First stop band for sound in a laminate of five layers

Longitudinal waves cross an infinite laminate of period 1, obeying −(p u′)′ = λ w u with λ = (2πν)². Its layers have thicknesses d = 0.1, 0.35, 0.2, 0.15 and 0.2, moduli p = 1, 20, 50, 5 and 5, and densities w = 1, 1.5, 12, 5 and 3. Bound the frequencies ν₁ and ν₂ at the edges of the first gap.

Bounds are rounded outwards (lower ones down, upper ones up). Percentages come from the printed numbers, and those after “at least” are rounded down.

The edges are the two lowest antiperiodic eigenvalues λⱼ = 1/xⱼ, and by Hadamard's theorem the period's transfer matrix has (2 + tr T)/4 = Π(1 − λxⱼ). A layer with r = d/p, m = wd and φ² = λrm multiplies (u, pu′) by [[cos φ, r sin φ/φ], [−λm sin φ/φ, cos φ]]. The running product T is a power series with exact rational coefficients, shown here cut short and rounded:

through layer | r | m | T₁₁ | T₁₂ | T₂₁ | T₂₂
1 | 0.1 | 0.1 | 1 − 0.005λ + 4.1667×10⁻⁶λ² | 0.1 − 0.00016667λ | −0.1λ + 0.00016667λ² | 1 − 0.005λ + 4.1667×10⁻⁶λ²
2 | 0.0175 | 0.525 | 1 − 0.011344λ + 3.6249×10⁻⁵λ² | 0.1175 − 0.00074034λ | −0.625λ + 0.0040549λ² | 1 − 0.062094λ + 0.00019854λ²
3 | 0.004 | 2.4 | 1 − 0.018644λ + 0.00011476λ² | 0.1215 − 0.0015591λ | −3.025λ + 0.038120λ² | 1 − 0.34889λ + 0.0027284λ²
4 | 0.03 | 0.75 | 1 − 0.12064λ + 0.0018295λ² | 0.1515 − 0.013505λ | −3.775λ + 0.088947λ² | 1 − 0.45127λ + 0.0081856λ²
5 | 0.04 | 0.6 | 1 − 0.28364λ + 0.0074631λ² | 0.1915 − 0.033534λ | −4.375λ + 0.20903λ² | 1 − 0.55417λ + 0.022092λ²

The full, unrounded product has
(2 + tr T)/4 ≈ 1 − 0.2094531 λ + 0.007388686 λ² − 9.241314×10⁻⁵ λ³ + 6.020957×10⁻⁷ λ⁴ − 2.416266×10⁻⁹ λ⁵ + …

The xⱼ are the Green's operator's eigenvalues, all positive, and Newton's identities give its traces sₙ = Σ xⱼⁿ:
s₁ = Σr Σm/4 = 0.1915×4.375/4 = 0.209453125
s₂ ≈ 0.2094531 s₁ − 0.007388686 × 2 ≈ 0.02909323
s₃ ≈ 0.2094531 s₂ − 0.007388686 s₁ + 9.241314×10⁻⁵ × 3 ≈ 0.004823323
s₄ ≈ 0.2094531 s₃ − 0.007388686 s₂ + 9.241314×10⁻⁵ s₁ − 6.020957×10⁻⁷ × 4 ≈ 0.0008122471
s₅ ≈ 0.2094531 s₄ − 0.007388686 s₃ + 9.241314×10⁻⁵ s₂ − 6.020957×10⁻⁷ s₁ + 2.416266×10⁻⁹ × 5 ≈ 0.0001370642

Since x₁ ≤ s₁, ν₁ ≥ 0.347 (Lyapunov, Krein). The ratio sₙ/sₙ₋₁ bounds x₁ from below, being a weighted mean of the xⱼ. Likewise the roots of (s₃ − xs₂)(s₅ − xs₄) = (s₄ − xs₃)² are Ritz values, and bound x₁ and x₂ from below. From these s₂ to s₅, x² − 0.190778x + 0.00371011 ≈ 0, so x₁ ≥ 0.16879 and x₂ ≥ 0.0219. Each leaves less of s₅ for the other: x₁⁵ + x₂⁵ ≤ s₅, with x₂ ≤ x₁, gives x₁ ≤ 0.16881 and x₂ ≤ 0.0360. The exact traces confirm all four. Without rounding, in terms of ν = 1/(2π√x), and ending at other traces, against a true gap of about 0.6475 (uncertified, from the roots of 2 + tr T):

last trace | ν₁ | ν₂ | share of the gap proved
1 | ≥ 0.347 | ≥ 0.491 | none
2 | [0.385, 0.428] | ≥ 0.505 | 11.9%
3 | [0.3871, 0.3909] | ≥ 0.627 | 36.5%
4 | [0.38735, 0.38758] | [0.760, 1.382] | 57.5%
5 | [0.3873729, 0.3873782] | [0.922, 1.074] | 82.6%
6 | [0.3873735, 0.3873738] | [1.005, 1.041] | 95.4%
7 | [0.3873736, 0.3873737] | [1.0290, 1.0359] | 99.1%
8 | [0.3873736, 0.3873737] | [1.0338, 1.0351] | 99.8%
9 | [0.3873736, 0.3873737] | [1.03469, 1.03491] | 99.97%

Nine traces take 15 ms and forbid 0.3873737 < ν < 1.03469, a band 91% as wide as its central frequency. By their upper bounds, the two edges supply at least 80% and 11% of s₁, and 99% and 0.27% of s₃. The travel time is Σ√(rm) ≈ 0.100 + 0.0959 + 0.0980 + 0.150 + 0.155, so Bragg's condition gives ν ≈ 0.835, inside the gap.